A static Holstein distortion of the Hubbard model on the diamond chain at n = 1

Spin-½ electrons move on an infinite one-dimensional lattice with sites A, B, C, D, E and F in each cell. Each cell's bonds, with the far end's cell offset in brackets, are A–B, A–C, B–D, C–D, D–E, D–F, E–A(1), F–A(1). Coordination numbers are 4 for A and D, and 2 for B, C, E and F.

  H = −Σ_bonds t T_ij + Σ_sites (U/2) q_i²,

with T_ij = Σ_σ (c†_iσ c_jσ + h.c.) and q_i = n_i − 1. Here t = 1 and U = 2. There is n = 1 electron per site, and e is the ground-state energy per site. A static distortion adds u n_i to H on B and C, and subtracts it on E and F, at an elastic cost Ku² per site, with |u| ≤ 4. For which K does the minimum of Φ = e(u) + Ku² provably lie at u ≠ 0, and where?

Bounds on e, Φ and |u| are rounded outwards (lower ones down, upper ones up), and the limits on K down. Gaps come from the printed numbers.

Lower bounds come from Anderson's argument. In a symmetry-averaged state equivalent terms have equal means, so one cell of H − μ Σ q_i has the same mean as any cluster operator h with the same total coefficient for each type of term. That mean is at least the lowest level of h over all particle numbers. The equivalent sites are A ~ D and B ~ C ~ E ~ F. At u ≠ 0 only the symmetries that keep the distortion count, so some types split. The coefficients are optimized on the sites B0 C0 D0 E0, and then on A0 B0 C0 D0 E0 F0 A1 B1, there with T_ij and S_i·S_j allowed on further pairs (S_i the spin at i), in 9 s a point. Sites are named by position, so B1 is site B of cell 1. Upper bounds are from matrix-product states of bond dimension up to 56. The gap between the two is given relative to the energy 0.850 that the undistorted trial state gains over uncorrelated sites, filled at random so as to minimize just the on-site terms. At u = 0 these have energy 0.

At u = 0, with sites numbered from 1 as listed, the coefficients on four sites round to
  h = −8(T_13 + T_23 + T_34)/3 + 2 q_3² + 4(q_1² + q_2² + q_4²)/3.
With 0, 1, 2, … electrons the lowest levels are about 6.00, −0.30, −5.50, −6.46, −7.306, −6.46, −5.50, −0.30, 6.00. The proved minimum gives e ≥ −7.3058/6 ≥ −1.218.

At u = 2, the coefficients on four sites, at μ = 0.08, round to
  h = −4(T_13 + T_23)/2 − 4 T_34 + 2 q_3² + 2(q_1² + q_2²)/2 + 2 q_4² + 3.84(q_1 + q_2)/2 − 4.16 q_4 − 0.16 q_3.
The levels are about 6.48, −2.39, −9.42, −9.973, −9.973, −8.45, −5.92, −0.68, 5.52. The proved minimum gives e ≥ −9.9730/6 ≥ −1.663.

The table's other lower bounds, including all those on 8 sites, come from separate certificates that are not shown. Unless stated otherwise, what follows uses the better lower bound in each row.
u | lower bound, 4 sites | lower bound, 8 sites | upper bound | gap
0 | −1.218 | −0.900 | −0.850 | 5.9%
0.25 | −1.303 | −0.903 | – | –
0.5 | −1.310 | −0.909 | −0.858 | 6.0%
1 | −1.371 | −1.051 | −0.992 | 6.9%
1.5 | −1.499 | −1.240 | −1.183 | 6.7%
2 | −1.663 | −1.448 | −1.395 | 6.2%
2.5 | −1.856 | −1.676 | −1.626 | 5.9%
3 | −2.076 | −1.919 | −1.875 | 5.2%
4 | −2.576 | −2.449 | – | –

The lattice distorts if some trial state has Φ below the lower bound at u = 0:
  u = 0.5: −0.858 is too high
  u = 1: (−0.900 + 0.992)/1² proves it for K < 0.092
  u = 1.5: (−0.900 + 1.183)/1.5² proves it for K < 0.125
  u = 2: (−0.900 + 1.395)/2² proves it for K < 0.123
  u = 2.5: (−0.900 + 1.626)/2.5² proves it for K < 0.116
  u = 3: (−0.900 + 1.875)/3² proves it for K < 0.108
So u ≠ 0 for every K < 0.125. The bound from four sites would reach K < 0.073. If the trial energy at u = 0 were exact, the limit would be 0.148.

A symmetry reverses u, and e is concave in u since H is linear in it. So between grid points e lies above the chords of the lower bounds. At K = 0.1 the best trial state has Φ ≤ −1.626 + 0.1 × 2.5² ≤ −1.001.
range of u | slope of the chord | Φ is at least | verdict
0 to 0.25 | −0.012 | −0.901 | excluded
0.25 to 0.5 | −0.024 | −0.897 | excluded
0.5 to 1 | −0.284 | −0.951 | excluded
1 to 1.5 | −0.378 | −1.015 | possible
1.5 to 2 | −0.416 | −1.048 | possible
2 to 2.5 | −0.456 | −1.056 | possible
2.5 to 3 | −0.486 | −1.051 | possible
3 to 4 | −0.53 | −1.019 | possible
Solving for the crossings, and rounding outwards, leaves 1.34 ≤ |u| ≤ 3.2.

At K = 0.069, u = 3 gives Φ ≤ −1.254, which leaves 2.56 ≤ |u| ≤ 4. At K = 0.2, u = 0 gives Φ ≤ −0.850, which leaves |u| ≤ 1.04. At K = 0.6, u = 0 gives Φ ≤ −0.850, which leaves |u| ≤ 0.31.